Density-matrix bounds for phosphorus trifluoride (PF₃) along its umbrella motion at P, (6e, 6o)

The model geometry is C3v, with these bond lengths in Å: each P–F 1.60. Angle: F1–P–F2 97°. The three bonds of P make equal angles θ with a plane through it, and are tilted rigidly, at fixed azimuths, to θ = 0°, 10°, 15°, 20°, 25°, 30° and 40°. At each point H is the Coulomb Hamiltonian of 6 electrons in the 6 natural orbitals of a ¹A′ CASSCF/cc-pVDZ solution, with 18 inner orbitals (12 a′, 6 a″) kept full. This finite model is defined by its integrals in double precision, and its lower bounds say nothing about the continuum.

Orbitals at 30° (Cs labels; main atomic weights; outer means beyond the valence shells):
1 (a′): σ(P–F); F 2p 66%, P 3p 26%
2 (a′): σ(P–F1); F1 2p 52%, F2/F3 2p 27%
3 (a″): σ(P–F2, P–F3); F2/F3 2p 78%, P 3p 14%
4 (a′): σ*(P–F); P 3p 37%, F 2p 22%, P 3s 19%, non-valence 15%
5 (a′), 6 (a″): partly outer

E(θ) is H's lowest singlet eigenvalue, in millihartree (mEh) from −639.139 hartree. The correlation energy will mean its depth below the restricted Hartree–Fock solution of H that is reached from Φ, the closed-shell determinant of these orbitals with most weight in that state. How do the lower bounds hold up along this path, and do MP2 or coupled cluster fall below them?

Energy bounds are rounded outwards (lower ones down, upper ones up), and MP2, CCSD and CCSD(T) energies towards E. The bounds' gaps, and the percentages that follow, come from the printed numbers, and are rounded up where marked ≤.

⟨H⟩ is linear in the one- and two-electron density matrices (the moments), so its minimum under conditions that every state obeys is a lower bound, here certified in interval arithmetic. The minimizing moments are called the optimum. With annihilators a, occupations n = a†a and their total N, ⟨B†B⟩ ≥ 0 for any linear combination B of monomials aa (D), a†a† (Q) or a†a (G). For aaa (T1) or a†aa (T2), the three-electron terms cancel in ⟨B†B + BB†⟩ ≥ 0. The moments are spin-invariant, and obey the sum rules ⟨X(N − 6)⟩ = ⟨XS_z⟩ = 0 for X = 1 or a†a.

Full CI gives the trial state Ψ (¹A′), which is numerically exact, so the gaps below are the lower bounds' own slack.
θ | natural occupations | weight of Φ | correlation energy | E ≤
0° | 1.99 1.99 1.98 0.02 0.01 0.01 | 0.98 | 51.6 | 152.730
10° | 1.98 1.98 1.98 0.03 0.02 0.02 | 0.97 | 66.5 | 61.864
15° | 1.98 1.98 1.98 0.03 0.02 0.02 | 0.97 | 64.3 | 11.867
20° | 1.98 1.98 1.98 0.03 0.01 0.01 | 0.97 | 61.9 | −25.877
25° | 1.98 1.98 1.98 0.02 0.01 0.01 | 0.97 | 60.1 | −50.054
30° | 1.98 1.98 1.98 0.02 0.01 0.01 | 0.97 | 59.1 | −58.984
40° | 1.98 1.98 1.98 0.02 0.02 0.02 | 0.97 | 60.6 | −15.822

Lower bounds, with each gap as a share of the correlation energy:
θ | DQ | DQG | DQG+T1 | DQG+T1+T2
0° | 115.3 (73%) | 151.215 (2.9%) | 152.585 (0.28%) | 152.725 (0.0097%)
10° | 29.2 (49%) | 61.538 (0.49%) | 61.809 (0.083%) | 61.862 (≤ 0.0031%)
15° | −21.6 (52%) | 11.541 (0.51%) | 11.813 (0.084%) | 11.866 (≤ 0.0016%)
20° | −58.9 (53%) | −26.177 (0.48%) | −25.923 (0.074%) | −25.878 (≤ 0.0017%)
25° | −82.7 (54%) | −50.328 (0.46%) | −50.092 (0.063%) | −50.055 (≤ 0.0017%)
30° | −92.0 (56%) | −59.243 (0.44%) | −59.017 (0.056%) | −58.986 (≤ 0.0034%)
40° | −54.0 (63%) | −16.133 (0.51%) | −15.862 (0.066%) | −15.823 (≤ 0.0017%)
mean seconds | 0.02 | 0.05 | 0.09 | 0.4

Next is the DQG optimum, uncertified. An eigenvalue is the least value of a condition's mean square over B with coefficients of norm 1 (– if above −10⁻⁵).
θ | DQG gap | largest difference from Ψ's occupations | T1 eigenvalue | T2 eigenvalue | gap closed by T1
0° | 1.515 | 0.0014 | −0.0018 | −0.0032 | 90%
10° | 0.326 | 0.0011 | −0.00036 | −0.00082 | 83%
15° | 0.326 | 0.0008 | −0.00034 | −0.00077 | 83%
20° | 0.300 | 0.0007 | −0.00030 | −0.00068 | 85%
25° | 0.274 | 0.0005 | −0.00031 | −0.00062 | 86%
30° | 0.259 | 0.0005 | −0.00033 | −0.00061 | 87%
40° | 0.311 | 0.0004 | −0.00038 | −0.00075 | 87%

At 0°, where the DQG gap is largest in mEh, Ψ has the leading weights |222000⟩ 0.978, |121110⟩ 0.0033, |211101⟩ 0.0033 (digits are occupations of that point's natural orbitals, in order). The DQG optimum violates T1, for example on orbitals 1 [σ(P–F1)], 3 [σ*(P–F)] and 4 [partly outer]. Take B₁ = a₄↑a₃↓a₁↑ and B₂ = a₄↓a₃↑a₁↑ (braces are anticommutators).
rounded mean of | Ψ | DQG
{B₁†, B₁} = n₁↑n₃↓n₄↑ + (1−n₁↑)(1−n₃↓)(1−n₄↑) = 1 − n₁↑ − n₃↓ − n₄↑ + n₁↑n₃↓ + n₁↑n₄↑ + n₃↓n₄↑ | 0.0042 | 0.0008
{B₂†, B₂} = n₁↑n₃↑n₄↓ + (1−n₁↑)(1−n₃↑)(1−n₄↓) | 0.0021 | 0.0002
{B₁†, B₂} = [n₁↑ + (1−n₁↑)]a†₃↓a†₄↑a₄↓a₃↑ = a†₃↓a†₄↑a₄↓a₃↑ | 0.0005 | 0.0014
In the last column the cross term's size exceeds the Cauchy–Schwarz limit √(0.0008×0.0002) = 0.0004. For B = B₁ − B₂, ⟨B†B + BB†⟩ = 0.0008 + 0.0002 − 2×0.0014 = −0.0018, against 0.0053 in Ψ. Alone, this 2×2 block gives E ≥ 151.233, closing 1.2% of the gap.

That optimum also violates T2, for example on orbitals 3 [σ*(P–F)] and 4 [partly outer]. Take B₁ = n₄↑a₃↑, B₂ = n₄↓a₃↑ and B₃ = a†₄↓a₄↑a₃↓.
rounded mean of | Ψ | DQG
{B₁†, B₁} = n₃↑n₄↑ + (1−n₃↑)n₄↑ = n₄↑ | 0.0078 | 0.0085
{B₂†, B₂} = n₃↑n₄↓ + (1−n₃↑)n₄↓ | 0.0078 | 0.0085
{B₃†, B₃} = n₃↓n₄↑(1−n₄↓) + (1−n₃↓)(1−n₄↑)n₄↓ | 0.0041 | 0.0005
{B₁†, B₂} = n₃↑n₄↑n₄↓ + (1−n₃↑)n₄↑n₄↓ = n₄↑n₄↓ | 0.0032 | 0.0066
{B₁†, B₃} = a†₄↓a₄↑a₃↓a†₃↑a†₄↑a₄↑ = −a†₃↑a†₄↓a₄↑a₃↓ | −0.0005 | −0.0014
{B₂†, B₃} = a†₃↑a†₄↓a₄↓a†₄↓a₄↑a₃↓ = a†₃↑a†₄↓a₄↑a₃↓ | 0.0005 | 0.0014
For B = B₁ − B₂ + 2B₃, the last column gives ⟨B†B + BB†⟩ = 0.0085 + 0.0085 + 4×0.0005 − 2×0.0066 − 4×0.0014 − 4×0.0014 = −0.0054, against 0.0216 in Ψ. Alone, this 3×3 block gives E ≥ 151.230, closing 1.0% of the gap.

At 30°, Ψ has the leading weights |222000⟩ 0.975, |112110⟩ 0.0039, |121101⟩ 0.0039. The DQG optimum violates T1, for example on orbitals 2 [σ(P–F1)], 3 [σ(P–F2, P–F3)], 4 [σ*(P–F)] and 5, 6 [partly outer]. Take B₁ = a₆↑a₅↑a₃↓ and B₂ = a₅↑a₄↑a₂↓.
rounded mean of | Ψ | DQG
{B₁†, B₁} = n₃↓n₅↑n₆↑ + (1−n₃↓)(1−n₅↑)(1−n₆↑) = 1 − n₃↓ − n₅↑ − n₆↑ + n₃↓n₅↑ + n₃↓n₆↑ + n₅↑n₆↑ | 0.00370 | 0.00346
{B₂†, B₂} = n₂↓n₄↑n₅↑ + (1−n₂↓)(1−n₄↑)(1−n₅↑) | 0.00120 | 0.00096
{B₁†, B₂} = −[n₅↑ + (1−n₅↑)]a†₃↓a†₆↑a₄↑a₂↓ = −a†₃↓a†₆↑a₄↑a₂↓ | 0.00209 | 0.00193
In the last column the cross term's size exceeds the Cauchy–Schwarz limit √(0.00346×0.00096) = 0.00182. For B = B₁ − 2B₂, ⟨B†B + BB†⟩ = 0.00346 + 4×0.00096 − 4×0.00193 = −0.00042, against 0.00014 in Ψ. Alone, this 2×2 block gives E ≥ −59.240, closing 1.2% of the gap.

That optimum also violates T2, for example on orbitals 1 [σ(P–F)], 2 [σ(P–F1)] and 3 [σ(P–F2, P–F3)]. Take B₁ = a†₃↓a₃↑a₂↑ and B₂ = a†₂↓a₂↑a₁↑.
rounded mean of | Ψ | DQG
{B₁†, B₁} = n₂↑n₃↑(1−n₃↓) + (1−n₂↑)(1−n₃↑)n₃↓ = n₃↓ + n₂↑n₃↑ − n₂↑n₃↓ − n₃↑n₃↓ | 0.002541 | 0.002299
{B₂†, B₂} = n₁↑n₂↑(1−n₂↓) + (1−n₁↑)(1−n₂↑)n₂↓ | 0.001458 | 0.001301
{B₁†, B₂} = −[n₂↑ + (1−n₂↑)]a†₂↓a†₃↑a₃↓a₁↑ = −a†₂↓a†₃↑a₃↓a₁↑ | −0.001912 | −0.001782
In the last column the cross term's size exceeds the Cauchy–Schwarz limit √(0.002299×0.001301) = 0.001729. For B = 2B₁ + 3B₂, ⟨B†B + BB†⟩ = 4×0.002299 + 9×0.001301 − 12×0.001782 = −0.000479, against 0.000342 in Ψ. Alone, this 2×2 block gives E ≥ −59.241, closing 0.8% of the gap.

At 40°, Ψ has the leading weights |222000⟩ 0.973, |112110⟩ 0.0041, |121101⟩ 0.0041. The DQG optimum violates T1, for example on orbitals 1 [σ(P–F)], 2 [σ(P–F1)], 3 [σ(P–F2, P–F3)], 4 [σ*(P–F)], 5 [σ*(P–F1)] and 6 [σ*(P–F2, P–F3)]. Take B₁ = a₆↑a₂↑a₁↑, B₂ = a₅↑a₃↑a₁↑ and B₃ = a₄↑a₃↑a₁↑.
rounded mean of | Ψ | DQG
{B₁†, B₁} = n₁↑n₂↑n₆↑ + (1−n₁↑)(1−n₂↑)(1−n₆↑) = 1 − n₁↑ − n₂↑ − n₆↑ + n₁↑n₂↑ + n₁↑n₆↑ + n₂↑n₆↑ | 0.00466 | 0.00481
{B₂†, B₂} = n₁↑n₃↑n₅↑ + (1−n₁↑)(1−n₃↑)(1−n₅↑) | 0.00466 | 0.00481
{B₃†, B₃} = n₁↑n₃↑n₄↑ + (1−n₁↑)(1−n₃↑)(1−n₄↑) | 0.00332 | 0.00285
{B₁†, B₂} = [n₁↑ + (1−n₁↑)]a†₂↑a†₆↑a₅↑a₃↑ = a†₂↑a†₆↑a₅↑a₃↑ | −0.00195 | −0.00238
{B₁†, B₃} = [n₁↑ + (1−n₁↑)]a†₂↑a†₆↑a₄↑a₃↑ = a†₂↑a†₆↑a₄↑a₃↑ | 0.00212 | 0.00199
{B₂†, B₃} = [n₁↑n₃↑ − (1−n₁↑)(1−n₃↑)]a†₅↑a₄↑ = −(1 − n₁↑ − n₃↑)a†₅↑a₄↑ | 0.00212 | 0.00199
For B = 2B₁ + 2B₂ − 3B₃, the last column gives ⟨B†B + BB†⟩ = 4×0.00481 + 4×0.00481 + 9×0.00285 − 8×0.00238 − 12×0.00199 − 12×0.00199 = −0.00267, against 0.00068 in Ψ. Alone, this 3×3 block, the better of two tried, gives E ≥ −16.125, closing 2.6% of the gap.

MP2, CCSD (iterated from the CISD amplitudes) and CCSD(T) are floating-point values for the same H, on the restricted Hartree–Fock solution that Φ relaxes to. A value below a lower bound is marked with the first rung that shows it. A ? means that the printed bounds do not decide. Unmarked values lie above E.
θ | HOMO–LUMO gap (hartree) | MP2 | CCSD | CCSD(T)
0° | 1.27 | 166.9 | 152.753 | 152.734
10° | 1.13 | 82.7 | 61.891 | 61.860 < DQG+T1+T2
15° | 1.23 | 31.7 | 11.898 | 11.866 ?
20° | 1.32 | −7.1 | −25.847 | −25.876
25° | 1.41 | −32.1 | −50.028 | −50.052
30° | 1.48 | −41.4 | −58.964 | −58.984 ?
40° | 1.54 | 2.4 | −15.811 | −15.826 < DQG+T1+T2
CCSD(T) is below this H's exact energy at 10° and 40°, at 40° by at least −15.823 − (−15.826) = 0.003 mEh (0.0050% of the correlation energy).

One point's lower bound and another's upper bound enclose E(0°) − E(30°), which the trial energies put at 211.714.
conditions | at least | at most | width over that
DQG | 151.215 − (−58.984) = 210.199 | 152.730 − (−59.243) = 211.973 | 0.84%
DQG+T1 | 152.585 − (−58.984) = 211.569 | 152.730 − (−59.017) = 211.747 | 0.084%
DQG+T1+T2 | 152.725 − (−58.984) = 211.709 | 152.730 − (−58.986) = 211.716 | 0.0033%
DQG proves that 30° is the lowest of these points in this orbital space, whereas DQ cannot rule out 25°.